Driven Jaynes–Cummings model: seventh level of a sector

A doublet (σz = ±1, σ₊ = σ₋† = |↑⟩⟨↓|) couples to an untruncated oscillator a. In units of a's quantum,
H = a†a + 0.1σz + 0.6(aσ₊ + a†σ₋) + 0.5(σ₊ + σ₋).
Enclose the seventh-lowest eigenvalue E among the states that H connects to |0,↓⟩ (no quanta).

Bounds are rounded outwards (lower ones down, upper ones up). Gaps come from the printed numbers.

aσ₊ annihilates |0,↓⟩, and σ₊ and a†σ₋ alternately generate |0,↓⟩, |0,↑⟩, |1,↓⟩, |1,↑⟩, |2,↓⟩, …. In this chain d(n) = ⟨n|H|n⟩ and β(n) = ⟨n−1|H|n⟩², counting sites from 0.
|j,↓⟩: d(2j) = j − 0.1, β(2j) = 0.36j.
|j,↑⟩: d(2j+1) = j + 0.1, β(2j+1) = 0.25.
Thus d = −0.1, 0.1, 0.9, 1.1, 1.9, 2.1, 2.9, 3.1, … and β = 0, 0.25, 0.36, 0.25, 0.72, 0.25, 1.08, 0.25, ….

For any weight q > 0, a link can lower the energy by at most qψ(n)² + (β/q)ψ(n−1)², by a completed square. So H ≥ diag R, with R(n) = d(n) − q(n) − β(n+1)/q(n+1) and q(0) = 0. For the tail, q(2j) = 0.4j and q(2j+1) = 1.25 give
R(2j) = j − 0.1 − 0.4j − 0.2 = 0.6j − 0.3,
R(2j+1) = j + 0.1 − 1.25 − 0.9 = j − 2.05.
Beyond site 12, R(n) ≥ R(14) = 3.9 ≥ x = 2.564, so there the pivots of H − x, eliminated inwards by p(n) = d(n) − x − β(n+1)/p(n+1), are at least q(n). From q(13) = 1.25, rounding down:
p(12): 3.336 − 0.25/1.25 → 3.136
p(11): 2.536 − 2.16/3.136 → 1.847
p(10): 2.336 − 0.25/1.847 → 2.2
p(9): 1.536 − 1.8/2.2 → 0.717
p(8): 1.336 − 0.25/0.717 → 0.987
p(7): 0.536 − 1.44/0.987 → −0.923
p(6): 0.336 + 0.25/0.923 → 0.606
p(5): −0.464 − 1.08/0.606 → −2.247
p(4): −0.664 + 0.25/2.247 → −0.553
p(3): −1.464 + 0.72/0.553 → −0.163
p(2): −1.664 + 0.25/0.163 → −0.131
p(1): −2.464 + 0.36/0.131 → 0.284
p(0): −2.664 − 0.25/0.284 → −3.545
With six negative pivots, Sylvester's law of inertia allows at most six levels below x, so E ≥ 2.564.

Cutting the chain after site 12 can only raise each level (Ritz). At x = 2.566, rounding up:
p(12): 3.334 → 3.334
p(11): 2.534 − 2.16/3.334 → 1.887
p(10): 2.334 − 0.25/1.887 → 2.202
p(9): 1.534 − 1.8/2.202 → 0.717
p(8): 1.334 − 0.25/0.717 → 0.986
p(7): 0.534 − 1.44/0.986 → −0.926
p(6): 0.334 + 0.25/0.926 → 0.604
p(5): −0.466 − 1.08/0.604 → −2.254
p(4): −0.666 + 0.25/2.254 → −0.555
p(3): −1.466 + 0.72/0.555 → −0.168
p(2): −1.666 + 0.25/0.168 → −0.177
p(1): −2.466 + 0.36/0.177 → −0.432
p(0): −2.666 + 0.25/0.432 → −2.087
Seven are negative, so E < 2.566.

Likewise, with more digits and enough sites to converge, for levels 1 to 8:
level | uncoupled | lower | upper
1 | −0.1 | −0.6335 | −0.6334
2 | 0.1 | 0.1177 | 0.1178
3 | 0.9 | 0.5002 | 0.5003
4 | 1.1 | 1.1740 | 1.1741
5 | 1.9 | 1.4696 | 1.4697
6 | 2.1 | 2.1226 | 2.1227
7 | 2.9 | 2.5650 | 2.5651
8 | 3.1 | 3.0216 | 3.0217
Levels 4 and 5 stay at least 0.295 apart.

Levels 6 to 8 have the mean spacing D ≈ 0.450. Each row is a separate certificate, whose pivots keep more digits than the worked ones.
last site kept | lower (pivots) | upper (chain cut there) | gap/D | time
6 | 0.95 (tail) | 3.68 | 6.1 | 3 ms
7 | 1.95 (tail) | 2.98 | 2.3 | 2 ms
9 | 2.5635 | 2.5721 | 0.019 | 3 ms
10 | 2.5646 | 2.5658 | 0.0027 | 2 ms
12 | 2.565040 | 2.565059 | 4.2e-5 | 2 ms
14 | 2.565051281 | 2.565051356 | 1.7e-7 | 3 ms
(tail): set by the least R further out.

The uncertified eigenvector's largest weights are 55.0% on |2,↓⟩, 23.4% on |1,↑⟩ and 8.0% on |3,↓⟩, with ⟨a†a⟩ ≈ 1.96 and ⟨σz⟩ ≈ −0.393.